Cluster expansion of a lattice gas on the stacked triangular lattice: how to share the energy among clusters

The infinite stacked triangular lattice consists of the integer points (x, y, z), with metric R² = x² + xy + y² + 2z². Each site has an occupation n = 0 or 1, and H = Σ V nᵢnⱼ + Σ W nᵢnⱼnₖ − Σ μ nᵢ, counting each pair once, with couplings labelled by symmetry class. W₁ acts on every image of the equilateral triangle (0,0,0), (1,0,0), (0,1,0) (2 per site). W₂ acts on every image of the triangle (0,0,0), (1,0,0), (1,1,0) (6 per site).

class | R² | example | pairs per site
1 | 1 | (0,0,0) to (1,0,0) | 3
2 | 2 | (0,0,0) to (0,0,1) | 1

Bound the ground-state energy per site, E₀, for (V₁, V₂, W₁, W₂, μ) = (3, 1, −1, 1, 15), (5, 1, −2, 1, 25) and (3, 2, −1, −1, 3).

With spatial averages θ = ⟨n⟩, P = ⟨nᵢnⱼ⟩ and T = ⟨nᵢnⱼnₖ⟩, the energy per site is E = 3V₁P₁ + V₂P₂ + 2W₁T₁ + 6W₂T₂ − μθ. If a cluster's energy ε averages to E over its symmetry images, then E₀ ≥ min ε. Equal shares divide each coefficient by the number of such terms in the cluster. Optimized shares, from a linear program, move weight between terms that are congruent under the lattice's symmetries. Consistent marginals also allow differences of congruent products that are not in H, which average to zero too. Every bound is checked exactly on all states. The clusters need not be nested, and a site's letter also stands for its value.

sites | cluster | terms in θ, P₁, P₂, T₁, T₂ | states up to symmetry
5 | a (0,0,0), b (1,0,0), c (0,1,0), d (1,1,0), e (1,0,1) | 5, 5, 1, 2, 2 | 24
8 | a (0,0,0), b (1,0,0), c (0,1,0), d (1,1,0), e (0,0,1), f (1,0,1), g (0,1,1), k (1,1,1) | 8, 10, 4, 4, 4 | 58
9 | a (1,−1,0), b (2,−1,0), c (0,0,0), d (1,0,0), e (2,0,0), f (0,1,0), g (1,1,0), k (0,0,1), l (1,0,1) | 9, 13, 2, 6, 12 | 320
14 | a (1,0,0), b (2,0,0), c (0,1,0), d (1,1,0), e (2,1,0), f (0,2,0), g (1,2,0), k (1,0,1), l (2,0,1), m (0,1,1), o (1,1,1), p (2,1,1), r (0,2,1), s (1,2,1) | 14, 24, 7, 12, 24 | 904

The 5-site cluster can be checked by hand. The table below lists its states up to symmetry, with their sums of the terms in θ, P₁, P₂, T₁, T₂, and their energies.
For (3, 1, −1, 1, 15), equal shares for (θ, P₁, P₂, T₁, T₂) are (−3, 9/5, 1, −1, 3), which gives ε₁ ≥ −9. Adding 2e + (3/7)(a + d) − (17/35)c − (83/35)b − (31/35)(ac + cd) + (62/35)bc, which averages to 0, gives ε₁′ ≥ −43/7.
For (5, 1, −2, 1, 25), equal shares are (−5, 3, 1, −2, 3), which gives ε₂ ≥ −15. Adding 4e + (2/7)(a + d) − (6/7)c − (26/7)b − (13/7)(ac + cd) + (26/7)bc + (4/7)acd − (4/7)abd, which averages to 0, gives ε₂′ ≥ −73/7.
For (3, 2, −1, −1, 3), equal shares are (−3/5, 9/5, 2, −1, −3), which gives ε₃ ≥ −9/5. Adding −(3/20)e + (7/20)(a + d) + (1/10)c − (13/20)b, which averages to 0, gives ε₃′ ≥ −5/4.

abcde | sums of its terms | 5ε₁ | 35ε₁′ | ε₂ | 7ε₂′ | 5ε₃ | 20ε₃′
00000 | 0, 0, 0, 0, 0 | 0 | 0 | 0 | 0 | 0 | 0
00001 | 1, 0, 0, 0, 0 | −15 | −35 | −5 | −7 | −3 | −15
00010 | 1, 0, 0, 0, 0 | −15 | −90 | −5 | −33 | −3 | −5
00011 | 2, 0, 0, 0, 0 | −30 | −125 | −10 | −40 | −6 | −20
00100 | 1, 0, 0, 0, 0 | −15 | −122 | −5 | −41 | −3 | −10
00101 | 2, 0, 0, 0, 0 | −30 | −157 | −10 | −48 | −6 | −25
00110 | 2, 1, 0, 0, 0 | −21 | −180 | −7 | −66 | 3 | 21
00111 | 3, 1, 0, 0, 0 | −36 | −215 | −12 | −73 | 0 | 6
01000 | 1, 0, 0, 0, 0 | −15 | −188 | −5 | −61 | −3 | −25
01001 | 2, 0, 1, 0, 0 | −25 | −188 | −9 | −61 | 4 | 0
01010 | 2, 1, 0, 0, 0 | −21 | −215 | −7 | −73 | 3 | 6
01011 | 3, 1, 1, 0, 0 | −31 | −215 | −11 | −73 | 10 | 31
01100 | 2, 1, 0, 0, 0 | −21 | −185 | −7 | −55 | 3 | 1
01101 | 3, 1, 1, 0, 0 | −31 | −185 | −11 | −55 | 10 | 26
01110 | 3, 3, 0, 1, 0 | −23 | −215 | −8 | −73 | 13 | 48
01111 | 4, 3, 1, 1, 0 | −33 | −215 | −12 | −73 | 20 | 73
10010 | 2, 0, 0, 0, 0 | −30 | −180 | −10 | −66 | −6 | −10
10011 | 3, 0, 0, 0, 0 | −45 | −215 | −15 | −73 | −9 | −25
10110 | 3, 2, 0, 0, 1 | −12 | −133 | −6 | −66 | −6 | −8
10111 | 4, 2, 0, 0, 1 | −27 | −168 | −11 | −73 | −9 | −23
11010 | 3, 2, 0, 0, 1 | −12 | −137 | −6 | −68 | −6 | −23
11011 | 4, 2, 1, 0, 1 | −22 | −137 | −10 | −68 | 1 | 2
11110 | 4, 5, 0, 2, 2 | 5 | −35 | −3 | −49 | −7 | −25
11111 | 5, 5, 1, 2, 2 | −5 | −35 | −7 | −49 | 0 | 0

For (3, 1, −1, 1, 15), take particles only where y + z ≡ 0 mod 2 (2-site cell, space group Immm). Its moments (θ, P₁, P₂, T₁, T₂) are (1/2, 1/6, 0, 0, 0), so E₀ ≤ −6. The table gives a lowest state of each cluster under equal shares, and its lower bounds. Gaps, in brackets, are relative to the ordering energy (a uniformly random configuration’s energy minus this one’s), −9/2 + 6 = 3/2. An entry “same” repeats the bound to its left.

sites | lowest state | equal | optimized | marginals
5 | 10011 | −9 (200%) | −43/7 (9.5%) | same
8 | 10011001 | −7 (67%) | −43/7 (9.5%) | −6
9 | 110001111 | −103/13 (128%) | −6 | same
14 | 01101101010101 | −95/14 (52%) | −6 | same

So E₀ = −6. On 5 sites equal shares pick 10011, which, averaged over the cluster's symmetries, gives ⟨b⟩ = 0 but ⟨e⟩ = 1, although these are congruent. On 8 sites optimized shares still allow 00111100 (3/7), 00111110 (2/7) and 01111001 (2/7), which give ⟨abg⟩ = 5/28 but ⟨afg⟩ = 3/14.

For (5, 1, −2, 1, 25), take vacancies only at (0,0,0), with periods (1,0,1), (1,0,−1), (0,2,0) (4-site cell, space group Fmmm). Its moments are (3/4, 1/2, 1/2, 1/4, 1/4), so E₀ ≤ −41/4. Gaps, in brackets, are relative to the ordering energy, −33/4 + 41/4 = 2.

sites | lowest state | equal | optimized | marginals
5 | 10011 | −15 (238%) | −73/7 (8.9%) | same
8 | 10011001 | −12 (88%) | −73/7 (8.9%) | −187/18 (6.9%)
9 | 110001111 | −515/39 (148%) | −41/4 | same
14 | 01101101010101 | −23/2 (63%) | −41/4 | same

So E₀ = −41/4. On 8 sites optimized shares still allow 00111100 (3/7), 00111110 (2/7) and 01111001 (2/7), which give ⟨abfg⟩ = 1/28 but ⟨abeg⟩ = 0.

For (3, 2, −1, −1, 3), take particles only where x − y − z ≡ 0 mod 3 (3-site cell, space group R-3m). Its moments are (1/3, 0, 0, 0, 0), so E₀ ≤ −1. Gaps, in brackets, are relative to the ordering energy, 1/4 + 1 = 5/4.

sites | lowest state | equal | optimized | marginals
5 | 10011 | −9/5 (64%) | −5/4 (20%) | same
8 | 00101101 | −6/5 (16%) | −1 | same
9 | 111111100 | −79/39 (82%) | −5/4 (20%) | −1
14 | 01100011000110 | −9/7 (23%) | −1 | same

So E₀ = −1. On 9 sites optimized shares still allow 000100010 (1/4), 011000101 (1/4), 100011011 (1/4) and 111111100 (1/4), which give ⟨abl⟩ = 0 but ⟨akl⟩ = 1/4.

The linear programs for the two largest clusters took 0.2 s on 9 sites and 0.3 s on 14 sites.